A moment hierarchy for spins 3/2 on a 15-site fragment of the honeycomb lattice

All 15 sites have spin s = 3/2. H = Σ J Sᵢ·Sⱼ over 15 bonds:
J = 1 on 1–2, 1–5, 2–6, 3–7, 4–5, 5–8, 6–7, 7–9, 8–10, 9–12, 10–13, 11–12, 11–14, 13–14, 14–15
It has 1.1×10⁹ states and 6 site symmetries. Enclose its ground-state energy E₀.

Bounds are rounded outwards (lower ones down, upper ones up). Gaps and percentages come from the printed bounds.

Luttinger–Tisza. As a matrix, J + diag(μ) ⪰ 0 for μ = 2 on {1,2,6,8…13}, 1 on {3,4,15} and 3 on {5,7,14}. Then H + ½Σ μSᵢ² is a sum of squares, and E₀ ≥ −½Σ μ s(s+1) = −½(9×2×3.75 + 3×1×3.75 + 3×3×3.75) ≥ −56.250. With s² instead, unentangled states have ⟨H⟩ ≥ −33.750.

Or split H into solvable pieces and their symmetry images, and add up the minima. S(A) sums the spins on the sites A:
  S₅·S(1,4,8) ≥ −(3/2)×(9/2 + 1) = −8.25; likewise S₇·S(3,6,9) and S₁₄·S(11,13,15)
  S₂·S(1,6) ≥ −(3/2)×(3 + 1) = −6; likewise S₁₀·S(8,13) and S₁₂·S(9,11)
So E₀ ≥ −3×8.25 − 3×6 = −42.75. Luttinger–Tisza's optimum would make S₅·S(1,4,8) ≈ −11.2, below its minimum.

From above, couple spins of sizes a and b to c (a ⊗ b → c), step by step. In a coupled state Sᵢ acts as gᵢS(A) (projection theorem), with g = 1 at first. Joining A to B adds the energy K times the product S(A)·S(B), where K = Σ J gᵢgⱼ over the bonds between them:
  Align S(1,4,8) to 9/2: g = 1/3.
  Align S(3,6,9) to 9/2: g = 1/3.
  Align S(10,12) to 3: g = 1/2.
  Align S(11,13,15) to 9/2: g = 1/3.
  S(1,4,8) with S₅, 9/2 ⊗ 3/2 → 3: product (12 − 24.75 − 3.75)/2 = −8.25, K = 3×1×(1/3) = 1, energy −8.25; g scales by (24.75 − 8.25)/12 = 11/8 and −3/8.
  S(3,6,9) with S₇, 9/2 ⊗ 3/2 → 3: product (12 − 24.75 − 3.75)/2 = −8.25, K = 3×1×(1/3) = 1, energy −8.25; g scales by (24.75 − 8.25)/12 = 11/8 and −3/8.
  S(1,4,5,8) with S(3,6,7,9), 3 ⊗ 3 → 6: product (42 − 12 − 12)/2 = 9, K = 0, energy 0; g scales by 1/2 and 1/2.
  S(11,13,15) with S₁₄, 9/2 ⊗ 3/2 → 3: product (12 − 24.75 − 3.75)/2 = −8.25, K = 3×1×(1/3) = 1, energy −8.25; g scales by (24.75 − 8.25)/12 = 11/8 and −3/8.
  S(1,3…9) with S₂, 6 ⊗ 3/2 → 9/2: product (24.75 − 42 − 3.75)/2 = −10.5, K = 2×1×(11/48) = 11/24, energy −4.8125; g scales by (42 − 10.5)/24.75 = 14/11 and −3/11.
  S(1…9) with S(11,13,14,15), 9/2 ⊗ 3 → 15/2: product (63.75 − 24.75 − 12)/2 = 13.5, K = 0, energy 0; g scales by (24.75 + 13.5)/63.75 = 3/5 and 2/5.
  S(1…9,11,13,14,15) with S(10,12), 15/2 ⊗ 3 → 9/2: product (24.75 − 63.75 − 12)/2 = −25.5, K = 2×1×(7/40)×(1/2) + 2×1×(11/60)×(1/2) = 43/120, energy −9.1375.
So E₀ ≤ −3×8.25 − 4.8125 − 9.1375 = −38.7, with S = 9/2.

Matrix-product states of spin 9/2 keeping 10, 30, 100 and 300 multiplets (8 s) certify E₀ ≤ −41.032, −41.111, −41.114 and −41.114. From below, minimize ⟨H⟩ over moments that obey ⟨O†O⟩ ≥ 0 for O in a growing span of operators, and two commutator conditions that any ground state meets. Quadratics are Sᵢ·Sⱼ, Sᵢ×Sⱼ and the symmetric traceless tensors SᵢᵃSⱼᵇ (also with i = j). Gaps are relative to the best trial energy, −41.114:
  the identity and the 15 spins, which is Luttinger–Tisza with the best μ (22 moments, <0.1 s): E₀ ≥ −56.250, gap 37%
  + quadratics on the 15 bonds (132 moments, <0.1 s): E₀ ≥ −42.300, gap 2.9%
  + quadratics on 33 pairs within distance 2 (340 moments, 0.1 s): E₀ ≥ −41.577, gap 1.1%
  + quadratics on all 105 pairs (996 moments, 2 s): E₀ ≥ −41.349, gap 0.57%
  + ⟨[H, Sᵢ·Sⱼ×Sₖ]⟩ = 0 (996 moments, 2 s): E₀ ≥ −41.329, gap 0.52%
  + ⟨[O†, [H, O]]⟩ ≥ 0 (996 moments, 5 s): E₀ ≥ −41.293, gap 0.44%
  + Sᵢ(Sⱼ·Sₖ) and Sᵢ·Sⱼ×Sₖ on connected sites (1604 moments, 6 s): E₀ ≥ −41.156, gap 0.10%
So −2.7438 ≤ E₀/15 ≤ −2.7409. Entanglement gains at least −33.75 + 41.114 = 7.364, and the enclosure's width, 0.042, is 0.57% of that.

The quadratics gain 14.901 in reaching −41.349. That bound falls to −42.407 (7% of the gain lost) without Sᵢ·Sⱼ, falls to −49.036 (52% of the gain lost) without Sᵢ×Sⱼ and falls to −41.354 (under 1% of the gain lost) without the tensors.

Uncertified mean ⟨Sᵢ·Sⱼ⟩ in the last relaxation (trial state in brackets), for 51 of the 105 pairs:
  distance 1: −2.87 (−2.87) on 6 pairs like 1–2, −2.56 (−2.55) on 6 pairs like 1–5, −2.86 (−2.87) on 3 pairs like 3–7
  distance 2: 2.08 (2.08) on 6 pairs like 1–4, 2.05 (2.05) on 3 pairs like 1–6, 1.91 (1.91) on 3 pairs like 1–8, 1.84 (1.84) on 6 pairs like 2–5
  distance 3: −1.69 (−1.69) on 6 pairs like 1–7
  distance 4: 1.81 (1.81) on 6 pairs like 1–3
  distance 5: −1.50 (−1.51) on 6 pairs like 1–12
The pieces' gap of 4.0% arises as the trial state's unrounded correlations give S₅·S(1,4,8) ≈ −7.97 against −8.25 and S₂·S(1,6) ≈ −5.73 against −6.

With ⟨H⟩ at most the trial energy, quadratics and commutators certify that in any ground state ⟨Sᵢ·Sⱼ⟩, averaged over the 6 pairs like 1–5, is in [−2.62, −2.48], below the unentangled limit −2.25. Likewise 21.2 ≤ S(S+1) ≤ 26.8, so the total spin is 9/2. As no loop is frustrated, Lieb–Mattis agrees.